Torsional levels of 3-vinylpyrrole

Let φ be the C(also bonded to H and N)–C–C–C dihedral angle of 3-vinylpyrrole (SMILES C=Cc1cc[nH]c1). In cm⁻¹, on 2π-periodic functions,

H = −(d/dφ)F(d/dφ) + V, F = 1.67 + 0.01 cos φ + 0.1 cos 2φ,
V = 737 + 45 cos φ − 659 cos 2φ + 112 cos 3φ + 86 cos 4φ + 7 cos 5φ.

V was fitted to MP2/def2-TZVP energies along a relaxed scan (rms error 7 cm⁻¹), and F to the inverse reduced moment of inertia; the rounded numbers define H. Let E₀ < E₁ < … be the levels whose states are even in φ. Bound the ground level E₀ and the spacings above it, and find what they prove about the shape of 3-vinylpyrrole. All claims are about this model, not about experiment.

Bounds, including derived ones, the tabulated min U and any figure marked "at least", are rounded outwards (lower ones down, upper ones up). Percentages come from the printed numbers.

Between 0° and 180°, V peaks at 94° (1490.1). The well at 0° has V = 328.000 and V″ = 32.0000, so its harmonic quantum is √(2·1.78000·32.0000) = 10.673 and its harmonic ground level 333.337. The well at 180° has V = 0.000 and V″ = 2488.00, so its harmonic quantum is √(2·1.76000·2488.00) = 93.583 and its harmonic ground level 46.792.

For any S(φ), Barta's inequality with exp S gives E₀ ≥ min U, where U = V − (FS′)′ − FS′². A cosine series S makes U a polynomial in cos φ, whose minimum is checked by Sturm's theorem.

S = −25.03 cos φ gives U ≈ 229.53 + 2.89 cos φ − 167.45 cos 2φ + 109.81 cos 3φ + 101.66 cos 4φ + 7.00 cos 5φ, with the minima 44.13 at 42° and 44.05 at 180°.

S = −25.55 cos φ + 0.2 cos 2φ gives a U with the minima 46.344 at 42° and 46.203 at 172°.

S = −28.14156 cos φ + 0.779595 cos 2φ + 0.535032 cos 3φ gives a U with the minima 46.54319 at 57°, 46.54261 at 167° and 46.54259 at 180°.

cosines in S | best min U found | distance to the upper bound 46.544104, relative to the zero-point energy 46.5 | time
1 | 44.0 | 5.5% | 80 ms
2 | 46.20 | 0.74% | 100 ms
3 | 46.5425 | 0.0034% | 200 ms
4 | 46.544100 | 8.6×10⁻⁶% | 300 ms

Excited levels need another argument. Keep cos mφ for m ≤ M. Within the omitted waves H ≥ 1.56m², and only the first 5 of them couple back, so a finite matrix bounds every level from below. That floor passes E₂ only from m ≈ √(343.7/1.56) = 14.8. The upper ends are Ritz values, and the results after this table use M = 30. Rows that would repeat the one above are left out.

M | E₀ | E₂ | time
6 | [−113, 69] | [105, 475] | 7 ms
12 | [42.5, 46.9] | [183, 344] | 10 ms
18 | [46.54354, 46.54444] | [343.697686, 343.697726] | 20 ms
24 | [46.544103, 46.544104] | [343.697721, 343.697722] | 20 ms

In this table Barta's bound with 4 cosines is passed at M = 24. The lowest harmonic level, 46.792, is too high by at least 0.24.

With E₁ in [231.6955, 231.6956], the spacing E₁ − E₀ is 185.15 to 185.16. The same truncation works in the other sector, where the bounds are subtracted before rounding. Among sin mφ, the lowest level is 92.944 to 92.945 above E₀. E₀ is about 1443.6 below the lowest peak, at 94°.

Which levels belong to the well at 0°? A Ritz vector's residual, over the certified distance to the neighbouring levels, bounds the error in any probability (Davis–Kahan), here by 3×10⁻⁶. The weights from 0° to 94°, with its symmetric images, are:

level | energy | weight
E₀ | [46.544103, 46.544104] | ≤ 0.001
E₁ | [231.6955, 231.6956] | ≤ 0.001
E₂ | [343.697721, 343.697722] | ≥ 0.999

So E₂ is the first of these levels to lie mostly in that range, and it is below the well's rim, 1490.1. That conformer of 3-vinylpyrrole is 297.15 to 297.16 cm⁻¹ above the ground level. Against the well at 180°, the minima alone would say 328.00, and the harmonic levels 286.55.

Gaps and ratios use the printed bounds unless stated. Intermediate decimals and uncertified values are each rounded from full precision, but the harmonic levels and the differences between wells use the printed ones.